The ground state's angular momentum in a quantum ring in a non-uniform field

The Hamiltonian H = (−i∇ − A)² acts on the continuum ring 1/3 < r < 1, with ∂ψ/∂r = 0 at r = 1/3 and ψ = 0 at r = 1. The field is B = 14 − 16r², in the hole too, so A_φ = 7r − 4r³. Which angular factor e^(imφ) has the lowest level E, and what is E?

Bounds are rounded outwards (lower ones down, upper ones up). Gaps come from the printed numbers.

The enclosed flux is Φ = 7r² − 4r⁴ quanta, and sector m has the potential (m − Φ)²/r². Since 59/81 ≤ Φ ≤ 3.0625, any m < 0 or m > 4 has a higher potential everywhere than the nearer of those two, and can't be lowest. Put r = 1/3 + (2/3)x and call the radial function f(x). For f > 0 obeying the boundary conditions, a sector's lowest level lies within the range of Hf/f (Barta). When its numerator and denominator are expanded in x^j(1 − x)^(n − j), with n the larger degree, Hf/f is a weighted mean of the ratios of their coefficients. Numerical solutions suggest separating the sectors at 10.5.

m = 1: Hf = [−(6561 + 26244x + 26244x²)f″ − (13122 + 26244x)f′ + (1936 − 38720x + 166144x² + 297088x³ − 116672x⁴ − 272384x⁵ − 14336x⁶ + 65536x⁷ + 16384x⁸)f]/(2916 + 11664x + 11664x²), with f′(0) = 0.
  f = (1 − x)(11 + 11x − 13x² − 9x³ + 27x⁴ − 20x⁵ + 5x⁶), f′ = −48x + 12x² + 144x³ − 235x⁴ + 150x⁵ − 35x⁶,
  Hf/f = (168112 + 821204x + 1160640x² − 739074x³ + 440778x⁴ + 249047x⁵ − 2735394x⁶ + 4829568x⁷ − 2361120x⁸ − 2039104x⁹ + 1837216x¹⁰ + 273408x¹¹ − 470016x¹² + 40960x¹⁴)/(16038 + 80190x + 109350x² − 24786x³ − 88938x⁴ + 75816x⁵ + 48114x⁶ − 87480x⁷ + 29160x⁸).
The ratios are 168112/16038 ≈ 10.48, 3174772/304722 ≈ 10.42, 27134484/2611278 ≈ 10.39, 138435286/13380066 ≈ 10.35, 472057660/45843894 ≈ 10.30, 1143069641/111324132 ≈ 10.27, 2033640513/198133452 ≈ 10.26, 2706284376/263428524 ≈ 10.27, 2713343724/263811978 ≈ 10.29, 2045713482/198639378 ≈ 10.30, 1143788850/110958174 ≈ 10.31, 459125658/44651250 ≈ 10.28, 124501536/12242826 ≈ 10.17, 20266929/2047032 ≈ 9.90, 1476225/157464 ≈ 9.38, all below 10.5.

m = 0: Hf = [−(6561 + 13122x)f″ − 13122f′ + (13924 + 75992x + 115248x² − 16352x³ − 125440x⁴ − 21504x⁵ + 28672x⁶ + 8192x⁷)f]/(2916 + 5832x).
  f = (1 − x)(7 + 7x − 5x²), f′ = −24x + 15x²,
  Hf/f = (127466 + 609951x + 634530x² + 156156x³ − 784392x⁴ − 473424x⁵ + 338688x⁶ + 182784x⁷ − 43008x⁸ − 20480x⁹)/(10206 + 30618x + 13122x² − 14580x³).
The ratios are 127466/10206 ≈ 12.49, 1757145/122472 ≈ 14.35, 10102914/625482 ≈ 16.15, 32383638/1791882 ≈ 18.07, 63695646/3188646 ≈ 19.98, 78912792/3669786 ≈ 21.50, 60797142/2739582 ≈ 22.19, 27849258/1281582 ≈ 21.73, 6928416/341172 ≈ 20.31, 728271/39366 ≈ 18.50, all above 10.5.

m = 2: Hf = [−(6561 + 26244x + 26244x²)f″ − (13122 + 26244x)f′ + (42436 − 181280x + 65056x² + 380032x³ − 75200x⁴ − 272384x⁵ − 14336x⁶ + 65536x⁷ + 16384x⁸)f]/(2916 + 11664x + 11664x²).
  f = (1 − x)(41 + 41x + 76x² − 299x³ + 467x⁴ − 593x⁵ + 645x⁶ − 496x⁷ + 219x⁸ − 41x⁹), f′ = 70x − 1125x² + 3064x³ − 5300x⁴ + 7428x⁵ − 7987x⁶ + 5720x⁷ − 2340x⁸ + 410x⁹,
  Hf/f = (640303 + 2927378x + 9917845x² − 20307627x³ + 59830939x⁴ − 74366760x⁵ − 34907241x⁶ + 182535103x⁷ − 189236876x⁸ + 103171142x⁹ − 39420704x¹⁰ − 11810512x¹¹ + 31297056x¹² − 8451616x¹³ − 6955008x¹⁴ + 3406848x¹⁵ + 450560x¹⁶ − 335872x¹⁷)/(59778 + 298890x + 589032x² + 246402x³ − 619650x⁴ + 115182x⁵ + 205578x⁶ − 419904x⁷ + 1188270x⁸ − 1675242x⁹ + 1038096x¹⁰ − 239112x¹¹).
The ratios are 640303/59778 ≈ 10.711, 13812529/1315116 ≈ 10.503, 143837101/13501080 ≈ 10.654, 915151448/85597722 ≈ 10.691, 3980150706/374328378 ≈ 10.633, 12658083789/1196377938 ≈ 10.580, 30596564110/2892338118 ≈ 10.578, 57352407522/5403808728 ≈ 10.613, 84172565305/7904493054 ≈ 10.649, 97123945905/9113853024 ≈ 10.657, 88197034905/8293707612 ≈ 10.634, 62887213620/5931215442 ≈ 10.603, 34918383312/3296787318 ≈ 10.592, 14811515091/1395756522 ≈ 10.612, 4628820492/434931606 ≈ 10.643, 1000609362/94032252 ≈ 10.641, 133463862/12597120 ≈ 10.595, 8384958/787320 ≈ 10.650, all above 10.5.

m = 3: Hf = [−(6561 + 26244x + 26244x²)f″ − (13122 + 26244x)f′ + (135424 − 323840x − 36032x² + 462976x³ − 33728x⁴ − 272384x⁵ − 14336x⁶ + 65536x⁷ + 16384x⁸)f]/(2916 + 11664x + 11664x²).
  f = (1 − x)(1 + x + 5x² − 4x³), f′ = 8x − 27x² + 16x³,
  Hf/f = (41468 − 100769x + 670382x² − 27168x³ + 772224x⁴ + 1076448x⁵ − 1153632x⁶ − 587904x⁷ + 549888x⁸ + 200704x⁹ − 90112x¹⁰ − 32768x¹¹)/(1458 + 7290x + 18954x² + 29160x³ + 5832x⁴ − 23328x⁵).
The ratios are 41468/1458 ≈ 28.44, 355379/23328 ≈ 15.23, 1943432/172044 ≈ 11.30, 8313885/768366 ≈ 10.82, 26280792/2277396 ≈ 11.54, 60030126/4630608 ≈ 12.96, 98232912/6514344 ≈ 15.08, 111907818/6295644 ≈ 17.78, 84759372/4078026 ≈ 20.78, 40269231/1679616 ≈ 23.98, 10969992/393660 ≈ 27.87, 1318761/39366 ≈ 33.50, all above 10.5.

m = 4: Hf = [−(6561 + 26244x + 26244x²)f″ − (13122 + 26244x)f′ + (280900 − 466400x − 137120x² + 545920x³ + 7744x⁴ − 272384x⁵ − 14336x⁶ + 65536x⁷ + 16384x⁸)f]/(2916 + 11664x + 11664x²).
  f = (1 − x)(2 + 2x − x³), f′ = −4x − 3x² + 4x³,
  Hf/f = (294022 − 73963x − 327958x² + 478302x³ + 786864x⁴ − 196080x⁵ − 559680x⁶ + 47328x⁷ + 218112x⁸ + 23552x⁹ − 32768x¹⁰ − 8192x¹¹)/(2916 + 14580x + 23328x² + 10206x³ − 5832x⁴ − 5832x⁵).
The ratios are 294022/2916 ≈ 100.83, 3160279/46656 ≈ 67.74, 15103622/329508 ≈ 45.84, 42711975/1357398 ≈ 31.47, 80958492/3627504 ≈ 22.32, 111461886/6607656 ≈ 16.87, 117449676/8374752 ≈ 14.02, 95501430/7386228 ≈ 12.93, 57303774/4441068 ≈ 12.90, 23376843/1732104 ≈ 13.50, 5760558/393660 ≈ 14.63, 649539/39366 ≈ 16.50, all above 10.5.

So the ground state has m = 1. Polynomials fitted to flatten Hf/f about the numerical energies, checked exactly, for it and for m = 2, which lies about 0.302 higher:
degree | E ≥ | E ≤ | m = 2 level ≥ | ≤ | E's gap/splitting | seconds
3 | 8.0 | 14.2 | 8 | 23 | 21 | 0.01
4 | 8.8 | 11.8 | 8 | 21 | 9.9 | 0.02
6 | 10.07 | 10.59 | 10.0 | 11.3 | 1.7 | 0.02
8 | 10.3196 | 10.3237 | 10.53 | 10.72 | 0.014 | 0.03
11 | 10.32112 | 10.32199 | 10.6189 | 10.6279 | 0.0029 | 0.04
15 | 10.3215452 | 10.3215518 | 10.62323 | 10.62334 | 2.2e-5 | 0.06
20 | 10.321548472 | 10.321548489 | 10.62328487 | 10.62328521 | 5.6e-8 | 0.08

The candidate sectors' lowest levels are about 17.746 (m = 0), 10.3215 (m = 1), 10.6233 (m = 2), 16.927 (m = 3) and 26.854 (m = 4).

The lowest sector as B is scaled:
factor | m | lower | upper
0.3 | 0 | 9.1475 | 9.1476
0.55 | 1 | 8.8315 | 8.8316
0.85 | 1 | 9.4207 | 9.4209
1 | 1 | 10.3215 | 10.3216
1.1 | 2 | 10.4143 | 10.4144
So E is lower at factor 0.55 than at 0.3, although the field is stronger.